The transverse-field Ising model on a 10-site fragment of the body-centred cubic lattice, at Γ = 2

With Pauli matrices on 10 sites, H = C − Γ Σ Xᵢ and C = Σ J ZᵢZⱼ over 17 bonds:
J = 1 on 1–2, 1–3, 1–4, 1–5, 2–6, 2–7, 3–7, 4–6, 4–7, 4–8, 4–9, 5–7, 5–9, 6–10, 7–10, 8–10, 9–10
Bound the lowest energy E₀.

Bounds are rounded outwards (lower ones down, upper ones up), and the values g(b) are rounded down before they are summed. Errors come from the printed bounds.

C is least, −17, in 2 configurations, such as {1,6,7,8,9} down. So −17 − 10×2 = −37 ≤ E₀ ≤ −20, the energy with every X = 1. Give each site half of its bonds' energy, of size at most ½Σ|J|. Xᵢ anticommutes with that, so E₀ ≥ −2×√(2² + 1²) − 4×√(2² + 1.5²) − 2×√(2² + 2²) − 2×√(2² + 2.5²) ≥ −26.533.

No off-diagonal element is positive, so E₀ ≥ min Hψ/ψ over configurations, for any ψ > 0 (Barta). Take ψ = r^(C/2) with r = 0.801. If flipping site i raises C by 2bᵢ, then Hψ/ψ = Σ g(bᵢ) with g(b) = −b/2 − 2×0.801ᵇ, which is at least −3.16 at b = 5, −2.824 at 4, −2.528 at 3, −2.284 at 2, −2.102 at 1, −2 at 0, −1.997 at −1, −2.118 at −2, −2.392 at −3, −2.859 at −4, −3.566 at −5. The worst configuration at each value of C:
C | configurations | down spins of the worst | Hψ/ψ
−17 | 2 | {1,6,7,8,9} | 2g(5) + 2g(4) + 4g(3) + 2g(2) ≥ −26.648
−13 | 4 | {1,6,7,9} | g(5) + g(4) + 5g(3) + 2g(2) + g(−2) ≥ −25.31
−11 | 8 | {1,6,7,8} | g(5) + g(4) + 3g(3) + 3g(2) + g(1) + g(−3) ≥ −24.914
−9 | 14 | {2,3,4,5} | g(5) + g(4) + 3g(3) + g(2) + 2g(1) + g(0) + g(−4) ≥ −24.915
−7 | 42 | {1,6,8,9} | g(4) + 3g(3) + 2g(2) + 2g(1) + g(0) + g(−5) ≥ −24.746
−5 | 72 | {2,4,5} | g(5) + 2g(3) + g(2) + 3g(1) + g(0) + g(−2) + g(−4) ≥ −23.783
−3 | 140 | {1,6,9} | g(4) + 2g(3) + 3g(1) + 2g(0) + g(−2) + g(−5) ≥ −23.87
−1 | 230 | {1,6,8} | g(4) + g(3) + g(2) + 2g(1) + 2g(0) + g(−1) + g(−3) + g(−5) ≥ −23.795
1 | 230 | {2,3,5} | 2g(3) + 2g(2) + g(1) + 2g(−1) + g(−2) + g(−4) + g(−5) ≥ −24.263
3 | 140 | {1,6} | g(4) + g(3) + g(1) + g(0) + 2g(−1) + 2g(−2) + g(−3) + g(−5) ≥ −23.642
5 | 72 | {2,5} | 2g(3) + g(0) + 3g(−1) + 2g(−2) + g(−4) + g(−5) ≥ −23.708
7 | 42 | {2,3} | g(3) + g(2) + g(0) + 2g(−1) + g(−2) + 2g(−3) + g(−4) + g(−5) ≥ −24.133
9 | 14 | {1} | g(4) + g(0) + 2g(−1) + g(−2) + 3g(−3) + g(−4) + g(−5) ≥ −24.537
11 | 8 | {2} | g(3) + g(−1) + 3g(−2) + 3g(−3) + g(−4) + g(−5) ≥ −24.48
13 | 4 | {3} | g(2) + 2g(−2) + 5g(−3) + g(−4) + g(−5) ≥ −24.905
17 | 2 | {} | 2g(−2) + 4g(−3) + 2g(−4) + 2g(−5) ≥ −26.654
So Barta's bound is E₀ ≥ −26.654.

The eigenvector certifies −23.53333 ≤ E₀ ≤ −23.53332. It has mean X ≈ 0.68, and weight ≈ 0.28 on the 2 minima of C. Optimized Barta and Rayleigh bounds, with sizes counted after symmetry, and errors from that upper end relative to the 3.53332 that it gains below −20:
  log ψ ∝ C (1 parameter): −26.645 (88%) and −23.191 (9.7%)
  a weight per bond (7 parameters): −26.316 (79%) and −23.205 (9.3%)
  + ZᵢZⱼ at distance 2 (14 parameters): −24.393 (24%) and −23.457 (2.2%)
  + all ZᵢZⱼ (18 parameters): −24.199 (19%) and −23.477 (1.6%)
  + any function of each bᵢ (24 parameters, 0.1 s): −23.747 (6.0%) and −23.519 (0.41%)
Minimizing ⟨H⟩ subject only to ⟨O†O⟩ ≥ 0 needs no enumeration. It gives −24.006 (13%; 58 moments) with O spanned by 1 and single Paulis, −24.006 (13%; 124 moments) with bond ZZ too and −23.594 (1.7%; 718 moments, 0.6 s) with all bond strings.

The two simple lower bounds at other fields, each retuned:
Γ | anticommutation ≥ | r | Barta ≥ | E₀ ≤
0.25 | −17.21 | 0.5 | −17.30 | −17.10
1 | −19.90 | 0.695 | −20.10 | −18.60
3 | −34.77 | 0.8548 | −34.83 | −31.75
10 | −101.56 | 0.9515 | −101.57 | −100.43